Quantum bond vibrations in an acyclic C₁₂H₁₄ skeleton

In a Su–Schrieffer–Heeger model without Coulomb terms, 12 π electrons in all, each of spin ½, move on 12 carbon atoms, bonded along 1–2–3–4–5–6–7–8, 5–10–11–12, 6–9. The one-electron matrix h has −t on each of the 11 bonds, and each t is the coordinate of its own untruncated oscillator, with the potential (t − 1)²/κ and the quantum ω. In units of an unstrained bond's hopping, κ = 1 and ω = 0.05. Enclose the ground energy E, counted from the free oscillators' zero-point energy.

Bounds are rounded outwards (lower ones down, upper ones up), and both terms of a bond's energy are rounded so as to lower it. The tables' gaps come from the printed numbers.

At t = 1, det(x + h) = (x − 1)(x + 1)(x² − x − 1)(x² + x − 1)(x³ + x² − 3x − 1)(x³ − x² − 3x + 1). The occupied Hückel levels are −2.170, −1.618, −1.481, −1.000, −0.618, −0.311, which before rounding give −14.397. A Lewis structure that doubles 1–2, 3–4, 5–10, 6–9, 7–8, 11–12, at t = 2, gives E ≤ −6·3 = −18.

At any geometry the electrons' energy is at least −tr|X|, with X = h − μ, and tr|X| ≤ tr(A + XA⁻¹X)/2 for every matrix A > 0. That is quadratic in the t's, so H lies above a set of softened harmonic oscillators. For μ = 0 and a diagonal A, each atom adds −A/2. A bond gains −ct², with c the mean of 1/A on its two atoms, and its ground energy is −c/(1 − κc) + (ω/2)(√(1 − κc) − 1).
A = 2.4, as in McClelland's bound, gives E ≥ −12·1.2 − 11(0.7143 + 0.006) = −22.3233. Better, take A = 1.9 on the four atoms with one bond, 2.4 on the six atoms with two bonds and 2.8 on the two atoms with three bonds:
three bonds of type 1–2: c = 215/456, 1 − κc = 241/456, energy −0.8922 − 0.0069
one bond of type 1–3: c = 235/532, 1 − κc = 297/532, energy −0.7913 − 0.0064
three bonds of type 2–2: c = 5/12, 1 − κc = 7/12, energy −0.7143 − 0.006
three bonds of type 2–3: c = 65/168, 1 − κc = 103/168, energy −0.6311 − 0.0055
one bond of type 3–3: c = 5/14, 1 − κc = 9/14, energy −0.5556 − 0.005
So E ≥ −(4·1.9 + 6·2.4 + 2·2.8)/2 − 3·0.8991 − 1·0.7977 − 3·0.7203 − 3·0.6366 − 1·0.5606 = −21.9263.

From above, relaxing the bonds to t = 1 + κp, with p the bond order, moves the levels to −3.37, −2.69, −2.49, −1.82, −1.37, −0.83, at an elastic cost of 5.463. From the unrounded levels, that determinant gives E ≤ −19.691, and mixing in states with one phonon and one electron–hole pair gives E ≤ −19.708 (30 ms). The unrounded levels' HOMO–LUMO gap goes from 0.622 to 1.667. The tables give upper minus lower bound relative to the upper bound's gain over Hückel, here 5.311. The choice A = |X|, with μ at the Fermi level, makes the inequality exact at one geometry. At the relaxed one its diagonal is 1.80, 2.28, 2.12, 2.14, 2.40, 2.51, 2.25, 1.86, 1.70, 2.02, 2.30, 1.77. The first two rows are worked above, and each later bound is a separate certificate with a full matrix A.
A | E ≥ | gap
a number | −22.3233 | 49%
by number of bonds | −21.9263 | 42%
|X| with every t ≈ 1.65 | no bound: the oscillators are unstable | undefined
|X| at the relaxed geometry | −19.789 | 1.5%
optimized (7 ms) | −19.789 | 1.5%

At the relaxed geometry the comparison potential touches the true one and is convex, so for classical nuclei that geometry is the global minimum (to 10⁻⁶ in energy). The optimized A leaves frequencies of 0.46, 0.51, 0.55, 0.57, 0.62, 0.65, 0.71, 0.74, 0.76, 0.78, 0.80 times ω. Against the determinant it loses 0.098, 0.51% of that in the potential's minimum and 99.49% in zero-point energy, while the phonon admixture gains 0.017. Uncertified:
bonds | Hückel p | relaxed t | mean t in the lower bound
1–2 | 0.87 | 1.93 | 1.93
2–3 | 0.49 | 1.35 | 1.36
3–4 | 0.77 | 1.87 | 1.86
4–5 | 0.48 | 1.36 | 1.37
5–6 | 0.39 | 1.31 | 1.31
5–10 | 0.70 | 1.82 | 1.81
6–7 | 0.41 | 1.31 | 1.31
6–9 | 0.82 | 1.90 | 1.89
7–8 | 0.91 | 1.95 | 1.95
10–11 | 0.51 | 1.38 | 1.39
11–12 | 0.85 | 1.92 | 1.92

one change | range of relaxed t | E ≥, relaxed A | E ≥, optimized A | E ≤ | gap
ω = 0.03 | as above | −19.750 | −19.750 | −19.701 | 0.92%
ω = 0.3 | as above | −20.277 | −20.260 | −19.787 | 8.8%
ω = 0.5 | as above | −20.667 | −20.622 | −19.841 | 14%
ω = 1 | as above | −21.643 | −21.480 | −19.955 | 27%
κ = 0.1 | 1.04 to 1.09 | −14.925 | −14.925 | −14.912 | 2.5%
κ = 0.2 | 1.07 to 1.18 | −15.455 | −15.455 | −15.431 | 2.3%
κ = 0.3 | 1.11 to 1.28 | −15.988 | −15.988 | −15.954 | 2.2%
κ = 1.2 | 1.35 to 2.15 | −20.898 | −20.897 | −20.808 | 1.4%
κ = 1.5 | 1.40 to 2.44 | −22.576 | −22.576 | −22.475 | 1.3%